Gap of an XYZ ferromagnet at its factorizing field on the star lattice 3.12.12

Spins ½ sit on the star lattice 3.12.12 (each site has 2 triangle bonds and 1 linking bond). H sums a term h over the bonds: P + (1/2)Q on triangle bonds and (1/2)P + (1/4)Q on linking bonds, where P projects on |↑↑⟩ − 2|↓↓⟩ and Q on the singlet. Bound the least nonzero level Δ in the limit of large tori.

All bounds are rounded outwards (lower ones down, upper ones up). The percentage width comes from the printed bounds.

In Pauli matrices, h = 3/8 − (13/40)XX′ + (3/40)YY′ + (1/8)ZZ′ − (3/20)(Z + Z′) on triangle bonds and h = 3/16 − (13/80)XX′ + (3/80)YY′ + (1/16)ZZ′ − (3/40)(Z + Z′) on linking bonds. The two uniform products of |↑⟩ ± (√2/2)|↓⟩ have zero energy, and overlap by 1/3 per site.

Upper bounds. Call one ground state's spin 0 and the orthogonal spin 1. Then h on triangle bonds gives 01 the energy 13/20 and 11 the energy 1/5, with amplitude 3/20 for 01 ↔ 10 and −√2/5 for 01 ↔ 11; h on linking bonds gives 01 the energy 13/40 and 11 the energy 1/10, with amplitude 3/40 for 01 ↔ 10 and −√2/10 for 01 ↔ 11. Waves of a few flips become orthogonal to both ground states on large tori. One flip spread evenly over all sites costs 2 × 4/5 + 1 × 2/5 = 2. The normalized uniform waves of one flip, two on triangle bonds and two on linking bonds have the matrix [[2,−2√2/5,−1/5], [−2√2/5,49/20,0], [−1/5,0,27/10]], whose lowest level gives Δ ≤ 1.60. The best one-flip Bloch wave found gives Δ ≤ 1.41. Bloch waves of all configurations within 1, 2, 3, 4 moves of one flip (15, 41, 125, 389 per cell, 0.09 s) give 1.29, 0.830, 0.800, 0.798, and 9.1% of the best one's weight is on single flips. Allowing up to 5 moves gains nothing in the first 3 digits.

Lower bounds come from H² ≥ γH. In H², products of disjoint bonds are ≥ 0, and adjacent ones obey {h,h′} ≥ −c(h + h′), with c set by the worse parity sector of three spins:
linking then triangle, on ↓↑↑, ↑↓↑, ↑↑↓, ↓↓↓: h + h′ = [[13,−5,0,−16], [−5,15,−10,0], [0,−10,14,−8], [−16,0,−8,48]]/40, {h,h′} = [[40,−45,89,−168], [−45,50,−45,80], [89,−45,40,−168], [−168,80,−168,512]]/800, c = 0.1939 ≤ 0.194
triangle then triangle, on ↓↑↑, ↑↓↑, ↑↑↓, ↓↓↓: h + h′ = [[9,−5,0,−8], [−5,10,−5,0], [0,−5,9,−8], [−8,0,−8,32]]/20, {h,h′} = [[40,−45,89,−168], [−45,50,−45,80], [89,−45,40,−168], [−168,80,−168,512]]/400, c = 49/180
Also (1/2)h ≤ h² ≤ h on triangle bonds and (1/4)h ≤ h² ≤ (1/2)h on linking bonds. So the weakest bonds, the linking ones, are left with γ = 1/4 − 4 × 0.194 ≈ −0.53, which proves nothing.

Knabe's argument squares the star of bonds at each site, which counts each adjacent pair once and each h² twice. The star of 3 has gap ≥ 0.294. Then the weakest bonds, the triangle ones, are left with γ = 0.294 + 0.294 − 1 ≈ −0.41, which proves nothing.
The triangles of bonds have gap 19/20. Square each instead, correct the count of h², and pay c for the adjacent pairs left over. Then the weakest bonds, the linking ones, are left with γ = 1/4 − 4 × 0.194 ≈ −0.53, which proves nothing.

A semidefinite program instead splits H² − γH, sharing out its nearby products and each P and Q among clusters so that every cluster's operator is ≥ 0:
clusters added | shapes so far | unknown weights | Δ ≥ | seconds
three connected sites | 2 | 6 | 0.0440 | 0.02
a site with its neighbours and all their mutual bonds | 3 | 16 | 0.179 | 0.03
all connected sets of 4 | 5 | 28 | 0.188 | 0.05
all connected sets of 5 | 8 | 69 | 0.228 | 0.1
Without the products of disjoint bonds, the last row would give 0.183.

So 0.228 ≤ Δ ≤ 0.798, a width of 71% of the upper bound.